Which parts of the repulsion open the window: H₈²⁺ as a straight chain with spacing 1.45 Å (singlet), in 6-31G

H₈²⁺, as a straight chain with spacing 1.45 Å. Its nuclei are fixed at these points, in Å:
H1 0 0 −5.075
H2 0 0 −3.625
H3 0 0 −2.175
H4 0 0 −0.725
H5 0 0 0.725
H6 0 0 2.175
H7 0 0 3.625
H8 0 0 5.075
We keep all 6 electrons in 16 localized RHF/6-31G orbitals. Filled in Hartree–Fock: 1 = σ(H1–H2–H3), 2 = σ(H4–H5), 3 = σ(H6–H7–H8). Empty: 4 = σ*(H1–H2), 5 = σ*(H2–H3), 6 = σ*(H4–H5), 7 = σ*(H6–H7), 8 = σ*(H7–H8). Outer (empty, and beyond the valence shells): 9 = s on H1; 10 = s on H2; 11 = s on H3; 12 = s on H4; 13 = s on H5; 14 = s on H6; 15 = s on H7; 16 = s on H8.

H is the Hamiltonian in these orbitals, defined by its integrals rounded to doubles, and E₀ is its lowest singlet energy, in this finite basis and not the continuum. Energies are in millihartree, measured from the Hartree–Fock energy, rounded to −3.13990 hartree. Hartree–Fock means the solution that our iterations reach, which need not be the lowest. Bounds are proved, rounding errors included, and other numbers are only computed. The bounds are rounded outwards, and the windows between them come from the printed numbers. A solve can stop short of its optimum, usually by under 0.1 millihartree, so two solves of the same program can differ slightly.

A lower bound L comes from a semidefinite program that writes H − L as a sum of squares, plus terms that vanish at this electron number and spin. The P, Q and G conditions supply the squares O†O in which O is a sum of terms a_p a_q (P), of terms a†_p a†_q (Q), or of terms a†_p a_q and a constant (G). The T2′ condition supplies (C + u)†(C + u) + (C + v)(C + v)†, whose three-body parts cancel. Here C is a sum of cubic terms a†_p a_q a_r, and u and v are sums of single annihilators. The T1 condition supplies C†C + CC† with C a sum of terms a_p a_q a_r. For a singlet, T1 and T2′ each split by the spin of C, into a doublet and a quartet part. The quartet part of T2′ has no u or v, so it is plain T2. The dual program minimizes the energy over one- and two-electron density matrices that give the vanishing terms a zero mean and no allowed square a negative one. No real state need have these relaxed density matrices. A square's mean is a quadratic form in its coefficients, so each condition says that this form's matrix has no negative eigenvalue. To write it, we normal-order the terms with respect to Hartree–Fock, and count distinct products of spin-orbital operators as orthonormal.

In the tables of lower bounds, each row adds its own conditions to P, Q and G. T2′ there means its doublet part. Some rows restrict the index triples pqr of C, but not u and v. Occupied means filled in Hartree–Fock, and outer orbitals are the empty ones beyond the valence shells. Before the bound comes the lowest eigenvalue of the added matrix at the relaxed density matrices of P, Q and G, in thousandths. A negative eigenvalue is a violation, and any above −0.05 is shown as 0. Upper bounds come from selected-CI trial states of up to about a million determinants. For each state we try two or more choices of orbitals and starting point, suggested by a rough solve with the whole T2′ doublet, and keep the most promising. The number in brackets after each upper bound is the state's second-order perturbation correction, which estimates how far the bound is from the truth, unless the search has missed a lower state. Where a second-order correction has too many terms to sum, we estimate it from a random sample of them.

Write H as its Hartree–Fock energy plus F + V, where F is the Fock operator and V the repulsion, both normal-ordered with respect to Hartree–Fock. Without V the lower bound would be exact: the orbital energies have a gap of 251, and for any chemical potential μ in that gap, F − μ(N̂ − N) is a sum of squares, where N̂ counts the electrons and N is their number. To see what makes it inexact we now alter H, and let E₀ be the lowest singlet energy of each altered Hamiltonian.

First we replace V by λV, to see how fast each window opens. Second order (MP2) gives E₀ ≈ −106.8 λ². From the second table on, the exponent is the power of λ that the window follows since the table before, wherever both windows exceed 0.02.

At λ = 0.4, second order gives −17.1, and E₀ ≤ −19.582 (0.00).
conditions | T2′ triples | lowest eigenvalue | E₀ ≥ | window
P, Q and G alone | 0 | – | −20.929 | 1.347
T2 quartet | – | −1.6 | −20.044 | 0.462
T2′ with at most one outer index | 2048 | −4.9 | −19.639 | 0.057
T2′ in full | 4096 | −5.0 | −19.596 | 0.014

At λ = 0.6, second order gives −38.4, and E₀ ≤ −47.935 (0.00).
conditions | T2′ triples | lowest eigenvalue | E₀ ≥ | window | exponent
P, Q and G alone | 0 | – | −51.969 | 4.034 | 2.7
T2 quartet | – | −4.8 | −49.604 | 1.669 | 3.2
T2′ with at most one outer index | 2048 | −13.3 | −48.160 | 0.225 | 3.4
T2′ in full | 4096 | −13.6 | −48.017 | 0.082 | –

At λ = 0.7, second order gives −52.3, and E₀ ≤ −68.379 (0.00).
conditions | T2′ triples | lowest eigenvalue | E₀ ≥ | window | exponent
P, Q and G alone | 0 | – | −75.000 | 6.621 | 3.2
T2 quartet | – | −8.3 | −71.370 | 2.991 | 3.8
T2′ with at most one outer index | 2048 | −20.1 | −68.799 | 0.420 | 4.0
T2′ in full | 4096 | −20.4 | −68.569 | 0.190 | 5.5

At λ = 1, second order gives −106.8, and E₀ ≤ −164.232 (0.00).
conditions | T2′ triples | lowest eigenvalue | E₀ ≥ | window | exponent
P, Q and G alone | 0 | – | −191.700 | 27.468 | 4.0
T2 quartet | – | −34.7 | −182.049 | 17.817 | 5.0
T2′ with at most one outer index | 2048 | −64.1 | −168.509 | 4.277 | 6.5
T2′ in full | 4096 | −64.4 | −167.698 | 3.466 | 8.1

At λ = 1.4, second order gives −209.3, and E₀ ≤ −443.431 (0.00).
conditions | T2′ triples | lowest eigenvalue | E₀ ≥ | window | exponent
P, Q and G alone | 0 | – | −519.019 | 75.588 | 3.0
T2 quartet | – | −90.2 | −512.663 | 69.232 | 4.0
T2′ with at most one outer index | 2048 | −167.3 | −475.335 | 31.904 | 6.0
T2′ in full | 4096 | −167.4 | −474.203 | 30.772 | 6.5

Now we go back to the true F and V, but keep only some classes of V's terms. The class (pq|rs) holds the terms that move one electron from q to p and another from s to r, and their adjoints, where f is a filled orbital and e an empty one.
- (fe|fe): double excitations.
- (fe|ef): exchange between a hole and a particle.
- (ff|ee): attraction between a hole and a particle.
- (ff|ff): scattering of two holes.
- (ee|ee): scattering of two particles.
- (ff|fe): a hole making a particle–hole pair.
- (ee|fe): a particle making a particle–hole pair.
We start from the double excitations alone. Each round tries adding each other class, and keeps the addition that leaves the narrowest T2′ window. We never keep the attraction without both kinds of scattering, which balance it. Before each result we give the first-order change in energy, from the previous trial state. The count of electrons is for the new trial state.

Round 1.
added | first-order change | electrons in empty orbitals | E₀ ≤ | with P, Q and G, ≥ | window | lowest T2′ eigenvalue | with T2′, ≥ | window
nothing, so (fe|fe) alone | – | 0.187 | −102.10 (0.00) | −109.62 | 7.52 | −18.2 | −102.13 | 0.03
(fe|ef) | 27.9 | 0.115 | −80.99 (0.00) | −85.18 | 4.19 | −11.1 | −81.05 | 0.06
(ff|ee), (ff|ff) and (ee|ee) | −55.3 | 1.358 | −265.20 (0.00) | −323.25 | 58.05 | −213.8 | −272.67 | 7.47
(ff|ff) | 39.0 | 0.096 | −75.33 (0.00) | −77.31 | 1.98 | −3.4 | −75.58 | 0.25
(ee|ee) | 51.6 | 0.086 | −68.59 (0.00) | −70.16 | 1.57 | −3.2 | −68.79 | 0.20
(ff|fe) | 0.0 | 0.197 | −104.09 (0.00) | −118.25 | 14.16 | −32.1 | −104.34 | 0.25
(ee|fe) | 0.0 | 0.216 | −107.82 (0.00) | −123.46 | 15.64 | −34.3 | −108.27 | 0.45
We add (fe|ef).

Round 2.
added | first-order change | electrons in empty orbitals | E₀ ≤ | with P, Q and G, ≥ | window | lowest T2′ eigenvalue | with T2′, ≥ | window
(ff|ee), (ff|ff) and (ee|ee) | −33.2 | 0.473 | −151.55 (0.00) | −167.08 | 15.53 | −51.1 | −152.65 | 1.10
(ff|ff) | 24.1 | 0.066 | −63.22 (0.00) | −64.39 | 1.17 | −2.1 | −63.37 | 0.15
(ee|ee) | 33.4 | 0.059 | −57.82 (0.00) | −58.79 | 0.97 | −2.0 | −57.94 | 0.12
(ff|fe) | 0.0 | 0.118 | −81.87 (0.00) | −88.91 | 7.04 | −14.5 | −82.03 | 0.16
(ee|fe) | 0.0 | 0.125 | −83.73 (0.00) | −90.95 | 7.22 | −15.2 | −83.94 | 0.21
We add (ee|ee).

Last, we sort V's terms by how local they are. Put each empty orbital with the filled orbital that it has the largest exchange integral with. That gives the domains {1, 4, 5, 9–11}, {2, 6, 12, 13} and {3, 7, 8, 14–16}, each with one pair of electrons. We keep all of F. The only terms that the last row lacks are those that transfer two electrons between domains.
terms kept | first-order change | electrons in empty orbitals | E₀ ≤ | with P, Q and G, ≥ | window | lowest T2′ eigenvalue | with T2′, ≥ | window
all four indices in one domain | – | 0.487 | −129.36 (0.00) | −136.33 | 6.97 | −40.2 | −129.66 | 0.30
also those that leave each electron in its own domain | −4.1 | 1.093 | −147.29 (0.00) | −175.17 | 27.88 | −73.4 | −151.07 | 3.78
also those that swap electrons between two domains | −8.1 | 0.959 | −159.92 (0.00) | −182.19 | 22.27 | −64.3 | −161.88 | 1.96
also those that transfer one electron in all | 30.4 | 0.599 | −159.48 (0.00) | −188.18 | 28.70 | −71.7 | −162.73 | 3.25